A particle in an octomino with two partitions

A B · ·
C D · ·
E F G H

A to H are unit squares. Walls of zero thickness stand between C and D and between E and F. Bound the lowest eigenvalue λ of the continuum −∇² in the lettered region, with ψ = 0 on its walls. Then bound the probabilities of some well-occupied squares.

Bounds, including those on probabilities, are rounded outwards (lower ones down, upper ones up). Gaps and the probabilities' ranges come from the printed bounds.

Enlarging the region lowers λ, so the enclosing 4×3 box gives λ ≥ π²(1/16 + 1/9) ≥ 1.713. Rounding it into a disc of the same area 8 also lowers it (Faber–Krahn), so λ ≥ 2.4048²π/8 ≥ 2.271. Along a wall-to-wall chord of length ℓ, the kinetic energy is at least π²/ℓ² per unit probability. Summed over the axis-parallel chords through a point, 1/ℓ² is 1/9 + 1/9 = 2/9 in F; 1/9 + 1/4 = 13/36 in A and B; 1/9 + 1 = 10/9 in C, D, E, G and H. So λ ≥ 2π²/9 ≥ 2.193.

The inscribed 1×3 rectangle ACE gives λ ≤ 10π²/9 ≤ 10.97. A better trial state mixes the normalized ground states of four rectangles, each extended by zero: u₁ on ACE (1×3, level 10.97), u₂ on BDF (1×3, level 10.97), u₃ on FGH (3×1, level 10.97) and u₄ on AB (2×1, level 12.34). Where they overlap, (∫uᵢuⱼ, ∫∇uᵢ·∇uⱼ) is (0.214, 0.767) for u₁u₄ and u₂u₄; (0.128, 0.282) for u₂u₃. These are rounded to the safe side, and ψ = 6u₁ + 10u₂ + 6u₃ + 7u₄ has ∫ψ² ≥ 284.296 and ∫|∇ψ|² ≤ 2697.148, so λ ≤ 9.488.

Hersch's method gives each shared edge its own number p, and adds p∫ψ² over that edge to the energy on one side and −p∫ψ² on the other, which changes nothing in total. Each square then separates into intervals with these Robin coefficients at their ends (∞ at walls), and λ is at least the lowest square's level. The table gives each interval's two coefficients and its ground state, with rounded constants and coordinates measured within the square, and adds up the exact levels, each rounded down.

square | x ends: ground state | y ends: ground state | level ≥
A | (∞, 0): sin(πx/2) | (1.6, ∞): sin(2.20(1−y)) | 2.46 + 4.83 = 7.29
B | (0, ∞): cos(πx/2) | (1.5, ∞): sin(2.17(1−y)) | 2.46 + 4.72 = 7.18
C | (∞, ∞): sin(πx) | (1.7, −1.6): sinh(1.60y + 1.7) | 9.86 − 2.55 = 7.31
D | (∞, ∞): sin(πx) | (0, −1.5): cosh(1.62y) | 9.86 − 2.64 = 7.22
E | (∞, ∞): sin(πx) | (∞, −1.7): sinh(1.55y) | 9.86 − 2.42 = 7.44
F | (∞, 1.6): sin(2.20x) | (∞, 0): sin(πy/2) | 4.83 + 2.46 = 7.29
G | (−1.6, 1.7): sinh(1.60(1−x) + 1.7) | (∞, ∞): sin(πy) | −2.55 + 9.86 = 7.31
H | (−1.7, ∞): sinh(1.55(1−x)) | (∞, ∞): sin(πy) | −2.42 + 9.86 = 7.44

Hence λ ≥ 7.18, set by B. Subdividing tightens this. Each row below uses the optimal p on its grid for the lower bound, and Rayleigh–Ritz with piecewise biquadratic functions for the upper one. Graded parts grow as 1:3:5:… from both ends.

parts per side | numbers p | functions | lower | upper | gap/upper | time
1 | 7 | 15 | 7.26 | 8.72 | 17% | 9 ms
2 equal | 46 | 93 | 7.47 | 8.45 | 12% | 20 ms
4 equal | 220 | 441 | 7.77 | 8.31 | 6.5% | 40 ms
8 equal | 952 | 1905 | 7.96 | 8.26 | 3.6% | 0.1 s
8 graded | 952 | 1905 | 8.09 | 8.22 | 1.6% | 0.1 s
16 graded | 3952 | 7905 | 8.161 | 8.199 | 0.46% | 0.5 s

The certificate's 7.18 closes 83% of the gap between Faber–Krahn's 2.271 and the upper bound 8.199.

Add a potential ±v where the ground state has probability P. As a trial state it gives λ(±v) ≤ λ ± vP, so with λ ≤ 8.199, Hersch's lower bounds on λ(+v) and λ(−v) confine P.

place | v | λ(+v) ≥ | λ(−v) ≥ | proved range of P | best trial state
B | 2 | 8.733 | 7.275 | 26.7% to 46.2% | 36.4%
A | 1 | 8.448 | 7.749 | 24.9% to 45.0% | 34.9%
D | 2 | 8.339 | 7.749 | 7.0% to 22.5% | 13.6%
C | 2 | 8.289 | 7.848 | 4.5% to 17.6% | 9.9%